Testing the textbook uncertainty estimate for a linear-plus-cubic potential in three dimensions

(a) A particle in three dimensions has H = −∇² + V with V = r³/4 + 2r (ħ²/2m = 1). E₀ is its lowest energy with angular momentum ℓ = 1. The kinetic energy here is at least (25/4)/⟨r²⟩. Let C be the minimum over s > 0 of F = 25/(4s²) + V(s). Prove or refute the claim E₀ ≥ C.
(b) E₀ is its lowest energy with angular momentum ℓ = 3. The kinetic energy here is at least (81/4)/⟨r²⟩. Let C be the minimum over s > 0 of F = 81/(4s²) + V(s). The rest is as in (a).

Bounds, including those on C, are rounded outwards (lower ones down, upper ones up). Gaps and percentages come from the rounded numbers as printed.

(a) Writing ψ = rYf(r), with Y a spherical harmonic, makes f a radial function in 5 dimensions, with ∇²f = f″ + 4f′/r and weight r⁴.

Jensen's inequality would settle it if V were convex in r², but 2r is concave in it. Here F = s³/4 + 2s + 25/(4s²), and
  s²(F − 331/50) = s⁵/4 + 2s³ − 331s²/50 + 25/4 = (s − 3/2)²(s³/4 + 3s²/4 + 59s/16 + 3775/1408) + (2601/35200)(s − 175/102)² ≥ 0
while F(3/2) = 27/32 + 3 + 25/9 = 1907/288 < 6.6216. So C is at most that, and at least 331/50 = 6.62.

The state f = e^(−a²r²/2) has ⟨rⁿ⁺²⟩/⟨rⁿ⟩ = (n + 5)/(2a²) and ⟨r⟩ = 8/(3√π·a), and kinetic energy 5a²/2. So ⟨H⟩ = 5a²/2 + 2/(√π·a³) + 16/(3√π·a), which has a minimum near a = 1.06, and a = 13/12 gives E₀ ≤ 845/288 + 3456/(2197√π) + 64/(13√π) < 6.5991. That is less than C, so the claim is false.

A valid lower bound. For real W(r), integrating ‖f′ + Wf‖² by parts gives H = A†A + U, with A = d/dr + W and U = V + div W − W², where div W = W′ + 4W/r (it is enough to treat f that vanish near r = 0). As A†A ≥ 0, E₀ ≥ inf U, and a number lies under U if the difference can be written with no negative term. With W = br + a/r, U = r³/4 − b²r² + 2r + 5b − 2ab + (3a − a²)/r², and inf U is largest near a = 0.0470 and b = 1.10. For W = 11r/10 + 1/(20r),
  div W = 11/2 + 3/(20r²) and W² = 121r²/100 + 11/100 + 1/(400r²)
  U = r³/4 − 121r²/100 + 2r + 539/100 + 59/(400r²)
  r²(U − 657/100) = r⁵/4 − 121r⁴/100 + 2r³ − 59r²/50 + 59/400 = (r − 5/6)²[(1/4)r(r − 17/10)² + (17/300)(r − 131/68)² + 659/734400] + 49r/25920 + 323/388800 ≥ 0
so E₀ ≥ 657/100 = 6.57.

So 6.5700 ≤ E₀ ≤ 6.5991, a gap of 0.44% of the height above the bottom of the well. Numerically (uncertified) E₀ ≈ 6.59478. On the same scale the lower bound misses it by 0.38%, and the upper by 0.066%. C ≈ 6.62151 lies above the numerical E₀ by 0.41% of that scale.

(b) Writing ψ = r³Yf(r), with Y a spherical harmonic, makes f a radial function in 9 dimensions, with ∇²f = f″ + 8f′/r and weight r⁸.

Jensen's inequality would settle it if V were convex in r², but 2r is concave in it. Here F = s³/4 + 2s + 81/(4s²), and
  s²(F − 553/50) = s⁵/4 + 2s³ − 553s²/50 + 81/4 = (s − 2)²(s³/4 + s² + 5s + 7/2) + (36/25)(s − 25/12)² ≥ 0
while F(2) = 2 + 4 + 81/16 = 177/16 = 11.0625. So C is at most that, and at least 553/50 = 11.06.

For real W(r), integrating ‖f′ + Wf‖² by parts gives H = A†A + U, with A = d/dr + W and U = V + div W − W², where div W = W′ + 8W/r (it is enough to treat f that vanish near r = 0). With W = kr + b + a/r, U = r³/4 − k²r² + (2 − 2bk)r − 2ak − b² + 9k + (8b − 2ab)/r + (7a − a²)/r², and inf U is largest near a = 0.352, b = −0.428 and k = 1.25. For W = 51r/40 − 19/40 + 3/(8r),
  div W = 459/40 − 19/(5r) + 21/(8r²) and W² = 2601r²/1600 − 969r/800 + 1891/1600 − 57/(160r) + 9/(64r²)
  U = r³/4 − 2601r²/1600 + 2569r/800 + 16469/1600 − 551/(160r) + 159/(64r²)
  r²(U − 7093/640) = r⁵/4 − 2601r⁴/1600 + 2569r³/800 − 2527r²/3200 − 551r/160 + 159/64 = (r − 5/2)²[(r − 5/4)²(r/4 + 399/1600) + 11r/3200 + 17/5120] + (29/1600)(r − 5/4)² ≥ 0
so E₀ ≥ 7093/640 > 11.0828. That exceeds C, so the claim is true here.

Upper bound. The mean energy of any trial state is at least E₀. The state f = e^(−a²r²/2) has ⟨rⁿ⁺²⟩/⟨rⁿ⟩ = (n + 9)/(2a²) and ⟨r⟩ = 128/(35√π·a), and kinetic energy 9a²/2. So ⟨H⟩ = 9a²/2 + 32/(7√π·a³) + 256/(35√π·a), which has a minimum near a = 1.07, and a = 16/15 gives E₀ ≤ 128/25 + 3375/(896√π) + 48/(7√π) < 11.1139.

So 11.0828 ≤ E₀ ≤ 11.1139, a gap of 0.28% of the height above the bottom of the well. Numerically (uncertified) E₀ ≈ 11.11302. On the same scale the lower bound misses it by 0.27%, and the upper by 0.0079%. C ≈ 11.06232 lies below the numerical E₀ by 0.46% of that scale.